Ising model on the hcp lattice, with J₁, J₁′, J₃ and J₄

The infinite hcp lattice consists of the integer points (x, y, z) with x − y ≡ 0 mod 3 for even z and x − y ≡ 1 mod 3 for odd z, with metric R² = x² + xy + y² + 2z². Each site has a spin σ = ±1, and H = Σ J σᵢσⱼ, counting each pair once, with couplings labelled by symmetry class.

class | R² | example | pairs per site
1 | 3 | (0,0,0) to (1,1,0), Δz = 0 | 3
1′ | 3 | (0,0,0) to (1,0,1), Δz = ±1 | 3
3 | 8 | (0,0,0) to (0,0,2) | 1
4 | 9 | (0,0,0) to (2,1,1), Δz = ±1 | 6

Bound the ground-state energy per site, E₀, for (J₁, J₁′, J₃, J₄) = (4, −1, 2, −1), (3, 2, 1, 1), (3, −1, 1, −1), (3, 1, −1, −1), (8, 8, 1, −6), (6, −7, 4, 4), (6, −1, 1, 1) and (3, 2, 2, −1).

With spatial averages C = ⟨σᵢσⱼ⟩, the energy per site is E = 3J₁C₁ + 3J₁′C₁′ + J₃C₃ + 6J₄C₄. An inequality that holds in every state of a small cluster can be averaged over all the cluster's symmetry images. That makes it a linear constraint on these moments in any configuration, periodic or not. Below, a, b, c, … are the values on a cluster's sites, in order, and brackets give the classes of their pairs. Each step adds a constraint that the last optimum violates, and minimizes E again. The steps were picked from a wider search, with the final certificate known.

For (4, −1, 2, −1), E = 12C₁ − 3C₁′ + 2C₃ − 6C₄. Term by term, E ≥ −23 at the moments (C₁, C₁′, C₃, C₄) = (−1, 1, −1, 1).
On the equilateral triangle a (0,0,0), b (1,1,0), c (−1,2,0) [all pairs in class 1], ⟨(a+b+c)²⟩ = 3 + 6C₁ ≥ 1, as the sum is odd, so L₁ = 1 + 3C₁ ≥ 0. It was −2 at the last optimum; now linear programming gives E ≥ −15 at (−1/3, 1, −1, 1).
On the triangle a (0,0,0), b (2,1,1), c (0,0,2) [ac in class 3; ab, bc in 4], (a−b+c)² ≥ 1 gives L₂ = 1 + C₃ − 2C₄ ≥ 0. It was −2; now E ≥ −11 at (−1/3, 1, 1, 1).
On (0,0,0), (1,1,0), (1,0,1) [ab in 1; ac, bc in 1′], (a+b−c)² ≥ 1 gives L₃ = 1 + C₁ − 2C₁′ ≥ 0. It was −4/3; now E ≥ −9 at (−1/3, 1/3, 1, 1).
On (0,0,0), (−1,2,0), (2,1,1) [ab in 1; ac, bc in 4], (a+b−c)² ≥ 1 gives L₄ = 1 + C₁ − 2C₄ ≥ 0. It was −4/3; now E ≥ −23/3 at (−1/3, 1/3, −1/3, 1/3).
On a (1,0,−1), b (1,1,0), c (2,2,0), d (0,3,0), e (1,0,1) [bc, bd, cd in 1; ab, be in 1′; ae in 3; ac, ad, ce, de in 4], ⟨(b+c+d−a−e)²⟩ = 5 + 6C₁ − 4C₁′ + 2C₃ − 8C₄ ≥ 1, so L₅ = 2 + 3C₁ − 2C₁′ + C₃ − 4C₄ ≥ 0. It was −4/3; now E ≥ −6 at (−1/3, 1/3, −1, −1/6).
The certificate is E + 6 = (5/2)L₁ + (3/2)L₅ + (1/2)(1 + C₃), in which no term is negative. From above, a search of periodic cells suggests σ = −1 only where 2x + 2y + z ≡ 0, 3 mod 4 (4-site cell). Per cell 8 of 12, 6 of 12, 4 of 4 and 12 of 24 pairs are antiparallel, and the moments are (−1/3, 0, −1, 0), so E₀ = −6.
Relative to the ordering energy (a uniformly random configuration’s energy minus this one’s), 6, the gap went 283%, 150%, 83%, 50%, 28%, 0, and dropping one constraint reopens it to 83% (L₁) or 28% (L₅). The simpler choice of σ = +1 everywhere has moments (1, 1, 1, 1), so the certificate's nonzero terms are L₁ = 4 and 1 + C₃ = 2, and it lies (5/2)·4 + (1/2)·2 = 11 above the lower bound.

For (3, 2, 1, 1), E = 9C₁ + 6C₁′ + C₃ + 6C₄. With L₁ to L₅, E ≥ −16 at (−1/3, −1, −1, −1).
On the sites of L₄, (a+b+c)² ≥ 1 gives L₆ = 1 + C₁ + 2C₄ ≥ 0. It was −4/3; now E ≥ −12 at (−1/3, −1, −1, −1/3).
On the sites of L₃, (a+b+c)² ≥ 1 gives L₇ = 1 + C₁ + 2C₁′ ≥ 0. It was −4/3; now E ≥ −8 at (−1/3, −1/3, −1, −1/3).
On (0,0,0), (1,0,1), (0,0,2) [ab, bc in 1′; ac in 3], (a+b+c)² ≥ 1 gives L₈ = 1 + 2C₁′ + C₃ ≥ 0. It was −2/3; now E ≥ −22/3 at (−1/3, −1/3, −1/3, −1/3).
On the triangular bipyramid a (1,0,−1), b (2,−1,0), c (0,0,0), d (1,1,0), e (1,0,1) [bc, bd, cd in 1; ab, ac, ad, be, ce, de in 1′; ae in 3], ⟨(a+b+c+d+e)²⟩ = 5 + 6C₁ + 12C₁′ + 2C₃ ≥ 1, so L₉ = 2 + 3C₁ + 6C₁′ + C₃ ≥ 0. It was −4/3; now E ≥ −6 at (−1/3, −1/3, 1, −1/3).
The certificate is E + 6 = L₁ + 3L₆ + L₉. Take σ = −1 only where x + y ≡ 0 mod 2 (4-site cell, B19 order). Per cell 8 of 12, 8 of 12, 0 of 4 and 16 of 24 pairs are antiparallel, which matches the optimum, so E₀ = −6.
Relative to the ordering energy, 6, the gap went 167%, 100%, 33%, 22%, 0, and dropping one constraint reopens it to 33% (L₁), 67% (L₆) or 22% (L₉). For general couplings the multipliers are (2J₁ − J₁′ − 2J₄)/2 on L₁, 3J₄ on L₆, J₁′/2 on L₉ and (J₁′ − 2J₃)/2 on (1 − C₃). Varying J₃ alone, the proof holds for J₃ ≤ 1.

For (3, −1, 1, −1), E = 9C₁ − 3C₁′ + C₃ − 6C₄. With L₁ to L₉, E ≥ −5 at (−1/3, 1/3, 1, 1/3).
The certificate is E + 5 = (3/2)L₁ + (3/2)L₅ + (1/2)(1 − C₃). Take σ = −1 only where x + y + z ≡ 0 mod 2 (4-site cell). Per cell 8 of 12, 4 of 12, 0 of 4 and 8 of 24 pairs are antiparallel, which matches the optimum, so E₀ = −5.
Relative to the ordering energy, 5, dropping one constraint reopens the gap to 60% (L₁) or 27% (L₅). For general couplings the multipliers are (2J₁ + J₁′ + 2J₄)/2 on L₁, (3J₄ − 3J₁′)/2 on L₃, −3J₄/2 on L₅ and (−2J₃ − 3J₄)/2 on (1 − C₃). Varying J₄ alone, the proof holds for −1 ≤ J₄ ≤ −2/3.

For (3, 1, −1, −1), E = 9C₁ + 3C₁′ − C₃ − 6C₄. With L₁ to L₉, E ≥ −7 at (−1/3, −1/3, 1, 1/3).
The certificate is E + 7 = (3/2)L₁ + 3L₄ + (3/2)L₇ + (1 − C₃). Take σ = −1 only where y + 2z ≡ 0, 1 mod 4 (8-site cell). Per cell 16 of 24, 16 of 24, 0 of 8 and 16 of 48 pairs are antiparallel, which matches the optimum, so E₀ = −7.
Relative to the ordering energy, 7, dropping one constraint reopens the gap to 43% (L₁) or 29% (L₄). Dropping just L₇ costs nothing. As C₁′ = −1/3 − (1/6)L₁ + (1/2)L₇, any configuration within ε of E₀ has −1/3 − (1/9)ε ≤ C₁′ ≤ −1/3 + (1/3)ε.

For (8, 8, 1, −6), E = 24C₁ + 24C₁′ + C₃ − 36C₄. With L₁ to L₉, E ≥ −35 at (1, −1, 1, 1).
On (0,0,0), (1,1,0), (0,−1,1) [ab in 1; ac in 1′; bc in 4], (a−b+c)² ≥ 1 gives L₁₀ = 1 − C₁ + C₁′ − C₄ ≥ 0. It was −2; now E ≥ −29 at (0, −1/2, 1, 1/2).
On a (0,0,0), b (1,1,0), c (−1,2,0), d (0,3,0), e (1,0,1), f (−1,1,1), g (2,1,1), k (0,2,1), add these lines, whose means follow the arrows:
  5(ac + ef) − (bc + ek) − 2(bd + gk) → 4C₁
  4(ae + af + cf) + 2(be + bg + ck + dk) → 20C₁′
  −4(ag + cg + de + df) → −16C₄
  2ce + ak + bf − 4dg → 0, in a further class 2, with R² = 6
Over 2⁸ states the least sum is −16, so L₁₁ = 4 + C₁ + 5C₁′ − 4C₄ ≥ 0. It was −1/2; now E ≥ −197/7 at (−1/7, −3/7, 1, 3/7).
The certificate is E + 197/7 = (102/7)L₄ + (18/7)L₉ + (12/7)L₁₁ + (11/7)(1 − C₃). Take σ = −1 only where 2x − 4y + 7z ≡ 0, 1, 2, 5, 7, 8, 12 mod 14 (14-site cell). Per cell 24 of 42, 30 of 42, 0 of 14 and 24 of 84 pairs are antiparallel, which matches the optimum, so E₀ = −197/7.
Relative to the ordering energy, 197/7, the gap went 24%, 3.0%, 0, and dropping one constraint reopens it to 24% (L₄), 4.1% (L₉) or 3.0% (L₁₁). The simpler choice of σ = −1 only where y + 2z ≡ 0, 1 mod 4 (8-site cell) has moments (−1/3, −1/3, 1, 1/3), so the certificate's nonzero term is L₁₁ = 2/3, and it lies (12/7)·(2/3) = 8/7 above the lower bound.

For (6, −7, 4, 4), E = 18C₁ − 21C₁′ + 4C₃ + 24C₄. With L₁ to L₁₁, E ≥ −31 at (1, 1, −1, −1).
On the sites of L₂, (a+b+c)² ≥ 1 gives L₁₂ = 1 + C₃ + 2C₄ ≥ 0. It was −2; now E ≥ −23 at (1, 1, 1, −1).
On the sites of L₁₀, (b+c−a)² ≥ 1 gives L₁₃ = 1 − C₁ − C₁′ + C₄ ≥ 0. It was −2; now E ≥ −45/2 at (0, 1/2, 0, −1/2).
On the sites of L₉, ⟨(b+c+d−a−e)²⟩ = 5 + 6C₁ − 12C₁′ + 2C₃ ≥ 1, so L₁₄ = 2 + 3C₁ − 6C₁′ + C₃ ≥ 0. It was −1; now E ≥ −251/13 at (1/13, 5/13, 1/13, −7/13).
On the sites of L₅, ⟨(a−b+c+d+e)²⟩ = 5 − 2C₁ − 4C₁′ + 2C₃ + 8C₄ ≥ 1, so L₁₅ = 2 − C₁ − 2C₁′ + C₃ + 4C₄ ≥ 0. It was −12/13; now E ≥ −37/2 at (0, 1/2, 1, −1/2).
On a (1,0,−1), b (2,1,−1), c (0,2,−1), d (4,−2,0), e (2,−1,0), f (0,0,0), g (3,0,0), k (−2,1,0), l (1,1,0), m (−1,2,0), o (2,2,0), p (0,3,0), r (1,4,0), s (1,0,1), t (2,1,1), u (0,2,1), add:
  7(ef + eg + fm + go + mp + op) + 3(ab + ac + bc + st + su + tu) + 2(el + fl + gl + lm + lo + lp) − 2(de + dg + fk + km + or + pr) → 60C₁
  −3(ae + af + bg + bo + cm + cp + es + fs + gt + mu + ot + pu) − 5(al + bl + cl + ls + lt + lu) → −66C₁′
  5(as + bt + cu) → 15C₃
  4(ad + ak + ao + ap + bd + bf + bm + br + ce + cg + ck + cr + ds + dt + eu + ft + gu + ks + ku + mt + os + ps + rt + ru) → 96C₄
  2(em + eo + fg + fp + gp + mo) − 4(dl + kl + lr) → 0, in a further class 4′, with R² = 9
Over 2¹⁶ states the least sum is −63, so L₁₆ = 21 + 20C₁ − 22C₁′ + 5C₃ + 32C₄ ≥ 0. It was −1; now E ≥ −125/7 at (−1/7, 3/7, 1, −3/7).
The certificate is E + 125/7 = (12/7)L₆ + (8/7)L₁₄ + (9/14)L₁₆ + (5/14)(1 − C₃). Take σ = −1 only where 2x − 4y + 7z ≡ 0, 1, 2, 3, 6, 11 mod 14 (14-site cell). Per cell 24 of 42, 12 of 42, 0 of 14 and 60 of 84 pairs are antiparallel, which matches the optimum, so E₀ = −125/7.
Relative to the ordering energy, 125/7, the gap went 74%, 29%, 26%, 8.1%, 3.6%, 0, and dropping one constraint reopens it to 0.80% (L₆), 3.2% (L₁₄) or 3.6% (L₁₆). As C₁′ = 3/7 + (8/7)L₆ + (2/21)L₁₄ − (1/14)L₁₆ − (11/42)(1 − C₃), any configuration within ε of E₀ has 3/7 − (11/15)ε ≤ C₁′ ≤ 3/7 + (2/3)ε.

For (6, −1, 1, 1), E = 18C₁ − 3C₁′ + C₃ + 6C₄. With L₁ to L₁₆, E ≥ −284/33 at (−1/3, 1/11, −1/3, −1/3).
On the sites of L₅, ⟨(a+b+c+d+e)²⟩ = 5 + 6C₁ + 4C₁′ + 2C₃ + 8C₄ ≥ 1, so L₁₇ = 2 + 3C₁ + 2C₁′ + C₃ + 4C₄ ≥ 0. It was −16/33; now E ≥ −17/2 at (−1/3, 1/6, 0, −1/3).
On a (1,0,−1), b (−1,1,−1), c (2,1,−1), d (0,2,−1), e (2,−1,0), f (0,0,0), g (3,0,0), k (−2,1,0), l (1,1,0), m (−1,2,0), o (2,2,0), p (0,3,0), r (1,0,1), s (−1,1,1), t (2,1,1), u (0,2,1), add:
  4(ef + eg + fm + go + mp + op) + 3(ad + ru) + 2(ab + bd + el + fl + gl + lm + lo + lp + rs + su) + ac + cd + rt + tu → 54C₁
  2(bk + ks) − 2(af + cg + co + dm + fr + gt + mu + ot) → −12C₁′
  2(ar + bs + du) → 6C₃
  4(ap + de + eu + pr) + 2(ak + ao + be + bp + cf + cm + dg + dk + es + ft + gu + kr + ku + mt + or + ps) → 48C₄
  2(as + br + bu + ds) − 2(at + cr + cu + dt) → 0, in a further class 5, with R² = 11
  2(ek + kp) − 2(fo + gm) → 0, in a further class 6, with R² = 12
Over 2¹⁶ states the least sum is −32, so L₁₈ = 16 + 27C₁ − 6C₁′ + 3C₃ + 24C₄ ≥ 0. It was −2; now E ≥ −8 at (−1/3, 1/3, 1, −1/3).
The certificate is E + 8 = (7/2)L₁ + (1/4)L₁₄ + (1/4)L₁₈. Take σ = −1 only where y ≡ 0, 1 mod 4 (8-site cell). Per cell 16 of 24, 8 of 24, 0 of 8 and 32 of 48 pairs are antiparallel, which matches the optimum, so E₀ = −8.
Relative to the ordering energy, 8, the gap went 7.6%, 6.3%, 0, and dropping one constraint reopens it to 59% (L₁), 4.9% (L₁₄) or 6.3% (L₁₈). For general couplings the multipliers are (2J₁ − J₁′ − 4J₃ − 2J₄)/2 on L₁, 3J₄ − 3J₁′ − 6J₃ on L₆, (−3J₁′ − 2J₃)/4 on L₁₄ and (J₁′ + 2J₃)/4 on L₁₈. Varying J₃ alone, the proof holds for 1/2 ≤ J₃ ≤ 1.

For (3, 2, 2, −1), E = 9C₁ + 6C₁′ + 2C₃ − 6C₄. With L₁ to L₁₈, E ≥ −6 at (−1/3, −1/6, 0, 1/3).
On a cluster of 17 sites, optimized weights (not listed), checked on all 2¹⁷ states, give L₁₉ = 235 + 372C₁ + 198C₁′ + 83C₃ − 300C₄ ≥ 0. It was −22; now E ≥ −139/25 at (−1/3, −6/25, 11/25, 1/3).
The certificate is E + 139/25 = (9/50)L₁ + (17/50)L₉ + (1/50)L₁₉. Take σ = −1 only at (2,−1,0), (0,0,0), (−4,2,0), (2,2,0), (0,3,0), (0,6,0), (1,0,1), (4,0,1), (−4,1,1), (−1,1,1), (2,1,1), (1,6,1), (2,−1,2), (1,1,2), (4,1,2), (0,3,2), (1,4,2), (1,7,2), (0,−4,3), (0,−1,3), (4,0,3), (−1,1,3), (0,2,3), (0,5,3), with periods (3,3,0), (0,0,4), (6,−6,0) (48-site cell). Per cell 96 of 144, 80 of 144, 32 of 48 and 120 of 288 pairs are antiparallel, and the moments are (−1/3, −1/9, −1/3, 1/6), so −139/25 ≤ E₀ ≤ −16/3. The gap, (1/50)·(34/3) = 17/75, comes from L₁₉ = 34/3. The search did not close it.
Relative to the ordering energy, 16/3, the gap went 13%, 4.3%, and dropping one constraint widens it to 8.6% (L₁), 13% (L₉) or 13% (L₁₉). The simpler choice of σ = −1 only where 2x + 2y + z ≡ 0, 3 mod 4 (4-site cell) has moments (−1/3, 0, −1, 0), so the certificate's nonzero term is L₁₉ = 28, and it lies (1/50)·28 = 14/25 above the lower bound.

The searches whose results were kept took 3 s.